The monomer–dimer gas on a three-dimensional net with coordination 2, 5 and 6

The infinite net has sites A, B, C and D in each cell (r₁,r₂,r₃). The bonds are A–A(0,0,1), A–B, A–B(1,0,0), A–C, A–D(0,−1,0), B–B(0,0,1), B–D, C–D, D–D(0,0,1) and their translates, where a bare letter means cell 0. Dimers cover bonds, no two sharing a site, with activity z = 1/4. Bound the pressure p = lim (ln Z)/N per site.

Bounds are rounded outwards (lower ones down, upper ones up). Gaps and percentages come from the printed numbers.

By Heilmann–Lieb the matching polynomial's roots are real, with squares x ≤ 4(6 − 1) = 20. So p is the mean of g(x) = ½ ln(1 + (1/4)x), whose derivatives alternate in sign. By Godsil, ⟨xᵏ⟩ counts closed walks of length 2k on the tree of self-avoiding paths.

From A, the paths of 1, 2, … steps number 6, 23, 87, 330, 1237, and the closed walks of 2, 4, … steps 6, 6² + 2×5 + 3×4 + 1 = 59, 6³ + 2×6×23 + 2×5² + 3×4² + 1² + 87 = 678, then 8417 and 109450.
From B, the paths of 1, 2, … steps number 5, 22, 88, 318, 1188, and the closed walks of 2, 4, … steps 5, 5² + 2×5 + 3×4 = 47, 5³ + 2×5×22 + 2×5² + 3×4² + 88 = 531, then 6547 and 84935.
From C, the paths of 1, 2, … steps number 2, 9, 39, 146, 565, and the closed walks of 2, 4, … steps 2, 2² + 5 + 4 = 13, 2³ + 2×2×9 + 5² + 4² + 39 = 124, then 1387 and 16880.
From D, the paths of 1, 2, … steps number 5, 18, 70, 272, 1038, and the closed walks of 2, 4, … steps 5, 5² + 5 + 3×4 + 1 = 43, 5³ + 2×5×18 + 5² + 3×4² + 1² + 70 = 449, then 5203 and 64353.
With five rings of 4 bonds per cell, the mean first departs from that on the tree of all non-reversing paths at k = 4: 10797/2 − 8×5/4 = 10777/2.

For k = 0, 1, …, the moments mₖ = ⟨xᵏ⟩ begin 1, 9/2, 81/2, 891/2, 10777/2, 137809/2, 1827807/2, 24876889/2. The means of (20 − x)xᵏ begin 31/2, 99/2, 729/2, 7043/2, 77731/2, 928373/2.

A Gauss, Radau or Lobatto rule replaces the spectrum by a few weighted nodes with the same moments up to order K, fixing none, one or both ends of x's range as nodes. The others are the roots of a polynomial that is orthogonal under the weight which vanishes at those ends. The rule integrates a Hermite interpolant of g, whose remainder has one sign, so rules with a node at 0 give lower bounds and the others upper bounds.
K = 1: Lobatto gives (31/40) g(0) + (9/40) g(20), so p ≥ 0.201.
   Gauss gives g(9/2), so p ≤ 0.377.
K = 2: Radau gives (1/2) g(0) + (1/2) g(9), so p ≥ 0.294.
   Radau gives (961/1042) g(99/31) + (81/1042) g(20) ≈ 0.271 + 0.070, so p ≤ 0.341.
K = 3: Lobatto gives (79/180) g(0) + 0.5320 g(81/11) + (81/2780) g(20) ≈ 0 + 0.2777 + 0.0261, so p ≥ 0.303.
   Gauss, from the roots of x² − 13x + 18, gives 0.7031 g((13 − √97)/2) + 0.2969 g((13 + √97)/2) ≈ 0.1167 + 0.2004, so p ≤ 0.318.
K = 4: Radau, from the roots of 81x² − 1379x + 4392, gives (163/488) g(0) + 0.46987 g(4.2418) + 0.1961 g(12.78) ≈ 0 + 0.1698 + 0.1406, so p ≥ 0.3104.
   Radau, from the roots of 6399x² − 73081x + 82908, gives 0.64894 g(1.2773) + 0.339875 g(10.143) + 0.0111806 g(20) ≈ 0.08992 + 0.21462 + 0.01002, so p ≤ 0.3146.
K = 5: Lobatto, from the roots of 82908x² − 1280511x + 3531025, gives 0.3054 g(0) + 0.45627 g(3.5937) + 0.2340 g(11.85) + 0.004351 g(20) ≈ 0 + 0.1462 + 0.1611 + 0.0039, so p ≥ 0.3112.
   Gauss, from the roots of 26406x³ − 556713x² + 2824859x − 1928862, gives 0.5323 g(0.8059) + 0.3301 g(6.652) + 0.1376 g(13.62) ≈ 0.0489 + 0.1617 + 0.1020, so p ≤ 0.3126.

Gaps are relative to the last row's midpoint, p ≈ 0.312, and some odd K are skipped.
K | p ≥ | p ≤ | gap/p
6 | 0.31190 | 0.31234 | 0.14%
7 | 0.31198 | 0.31213 | 0.048%
8 | 0.312054 | 0.312104 | 0.016%
10 | 0.3120719 | 0.3120778 | 0.0019%
12 | 0.31207402 | 0.31207473 | 0.00023%
These rules and 12 exact moments took 2 s. The Mayer series begins 9/16 − 81/128 + 297/256 − 10777/4096 ≈ −1.541, with growing terms. Over a range of z, K = 8 gives:
z | p ≥ | p ≤
1/16 | 0.112849 | 0.112850
1/8 | 0.193800 | 0.193803
1/4 | 0.312054 | 0.312104
1/2 | 0.47030 | 0.47089
1 | 0.6662 | 0.6699
5/2 | 0.971 | 0.992

The covered share of the sites is ρ = ⟨zx/(1 + zx)⟩. Its derivatives in x alternate too, and the rules without the top node are Padé approximants. These are the first few.
ρ ≤ 9z/(2 + 9z) ≤ 0.5295
ρ ≥ 9z/(2 + 18z) ≥ 0.3461
ρ ≤ (9z + 36z²)/(2 + 26z + 36z²) ≤ 0.4187
ρ ≥ (729z + 5850z²)/(162 + 2758z + 8784z²) ≥ 0.3911
ρ ≤ (237654z + 2871531z² + 3857724z³)/(52812 + 1113426z + 5649718z² + 3857724z³) ≤ 0.4018
K = 12 gives 0.3989906 ≤ ρ ≤ 0.3989990. The Bethe approximation, which ignores rings, gives p ≈ 0.311975, and that lies 0.032% of p below the lower bound.